Temple's inequality for a quadratic-plus-sextic potential in two dimensions

(a) A particle in two dimensions has H = −∇² + V with V = r⁶/5 + r² (ħ²/2m = 1). E₀ is its lowest energy with angular momentum ℓ = 1. Enclose E₀ from the mean and variance of H in simple states, with a proved bound on the next level.
(b) As in (a), with V = r⁶ + r².

Bounds are rounded outwards (lower ones down, upper ones up), and energy variances are rounded up. Gaps and percentages come from the rounded numbers as printed.

(a) Writing ψ = re^(iθ)f(r) makes f a radial function in 4 dimensions, with ∇²f = f″ + 3f′/r and weight r³.

Let E₁ be the next level in this sector. The harmonic potential V₀ = 4r² has levels eₙ = 2(4n + 4). Since
  V − V₀ + 9/2 = r⁶/5 − 3r² + 9/2 = (r² − 9/4)²(r²/5 + 71/80) + (1/80)(r² − 3/4)² ≥ 0
min–max gives E₁ ≥ 16 − 9/2 = 23/2.

If E₁ ≥ ρ, then (H − E₀)(H − ρ) ≥ 0, so a state of mean energy η < ρ and variance σ² gives Temple's bounds η − σ²/(ρ − η) ≤ E₀ ≤ η. Take ρ = 23/2.

For f = φ = e^(−r²), (H − 8)f = (r⁶/5 − 3r²)φ. Averaging over the normalized φ², ⟨rⁿ⁺²⟩/⟨rⁿ⟩ = (n + 4)/4, so ⟨r²⟩ = 1, ⟨r⁴⟩ = 3/2, ⟨r⁶⟩ = 3, ⟨r⁸⟩ = 15/2 and ⟨r¹²⟩ = 315/4. Then
  (f, (H − 8)f) = ⟨r⁶/5 − 3r²⟩ = 3/5 − 3 = −12/5
  ‖(H − 8)f‖² = ⟨r¹²/25 − 6r⁸/5 + 9r⁴⟩ = 63/20 − 9 + 27/2 = 153/20
so η = 8 − 12/5 = 28/5 and σ² = 153/20 − (12/5)² = 189/100. Thus E₀ ≥ 28/5 − (189/100)/(23/2 − 28/5) = 623/118 > 5.27.

So 5.27 ≤ E₀ ≤ 5.60, a gap of 6.1% of the height above the bottom of the well. Numerically (uncertified) E₀ ≈ 5.445. On the same scale the lower bound misses it by 3.2%, and the upper by 2.8%. With the numerical E₁ ≈ 13.76 for ρ, this state would give about 5.368 (uncertified).

(b) The harmonic potential V₀ = 9r² has levels eₙ = 3(4n + 4). Since
  V − V₀ + 9 = r⁶ − 8r² + 9 = r²(r² − 2)² + 4(r² − 3/2)² ≥ 0
min–max gives E₁ ≥ 24 − 9 = 15.

Take ρ = 15.

For f = φ = e^(−3r²/2), (H − 12)f = (r⁶ − 8r²)φ. Averaging over the normalized φ², ⟨rⁿ⁺²⟩/⟨rⁿ⟩ = (n + 4)/6, so ⟨r²⟩ = 2/3, ⟨r⁴⟩ = 2/3, ⟨r⁶⟩ = 8/9, ⟨r⁸⟩ = 40/27 and ⟨r¹²⟩ = 560/81. Then
  (f, (H − 12)f) = ⟨r⁶ − 8r²⟩ = 8/9 − 16/3 = −40/9
  ‖(H − 12)f‖² = ⟨r¹² − 16r⁸ + 64r⁴⟩ = 560/81 − 640/27 + 128/3 = 2096/81
so η = 12 − 40/9 = 68/9 and σ² = 2096/81 − (40/9)² = 496/81. Thus E₀ ≥ 68/9 − (496/81)/(15 − 68/9) = 4060/603 > 6.73.

For f = (1 + 3r²/2)φ with φ = e^(−2r²), (H − 7)f = (3r⁸/2 + r⁶ − 45r⁴/2 + 45r²/2 − 3)φ. Averaging over the normalized φ², ⟨rⁿ⁺²⟩/⟨rⁿ⟩ = (n + 4)/8, so ⟨r²⟩ = 1/2, ⟨r⁴⟩ = 3/8, ⟨r⁶⟩ = 3/8, ⟨r⁸⟩ = 15/32, ⟨r¹⁰⟩ = 45/64, ⟨r¹²⟩ = 315/256, ⟨r¹⁴⟩ = 315/128 and ⟨r¹⁶⟩ = 2835/512. Then
  ‖f‖² = ⟨9r⁴/4 + 3r² + 1⟩ = 27/32 + 3/2 + 1 = 107/32
  (f, (H − 7)f) = ⟨9r¹⁰/4 + 3r⁸ − 131r⁶/4 + 45r⁴/4 + 18r² − 3⟩ = 405/256 + 45/32 − 393/32 + 135/32 + 9 − 3 = 237/256
  ‖(H − 7)f‖² = ⟨9r¹⁶/4 + 3r¹⁴ − 133r¹²/2 + 45r¹⁰/2 + 2169r⁸/4 − 2037r⁶/2 + 2565r⁴/4 − 135r² + 9⟩ = 25515/2048 + 945/128 − 41895/512 + 2025/128 + 32535/128 − 6111/16 + 7695/32 − 135/2 + 9 = 16479/2048
so η = 7 + (237/256)/(107/32) = 6229/856 and σ² = (16479/2048)/(107/32) − (237/856)² < 2.33. Thus E₀ ≥ 6229/856 − 2.33/(15 − 6229/856) > 6.97.

So 6.97 ≤ E₀ ≤ 7.28, a gap of 4.3% of the height above the bottom of the well. Numerically (uncertified) E₀ ≈ 7.150. On the same scale the lower bounds 6.73 and 6.97 miss it by 5.9% and 2.5%, and the upper bounds 7.56 and 7.28 by 5.7% and 1.8%. With the numerical E₁ ≈ 19.19 for ρ, the last state would give about 7.081 (uncertified).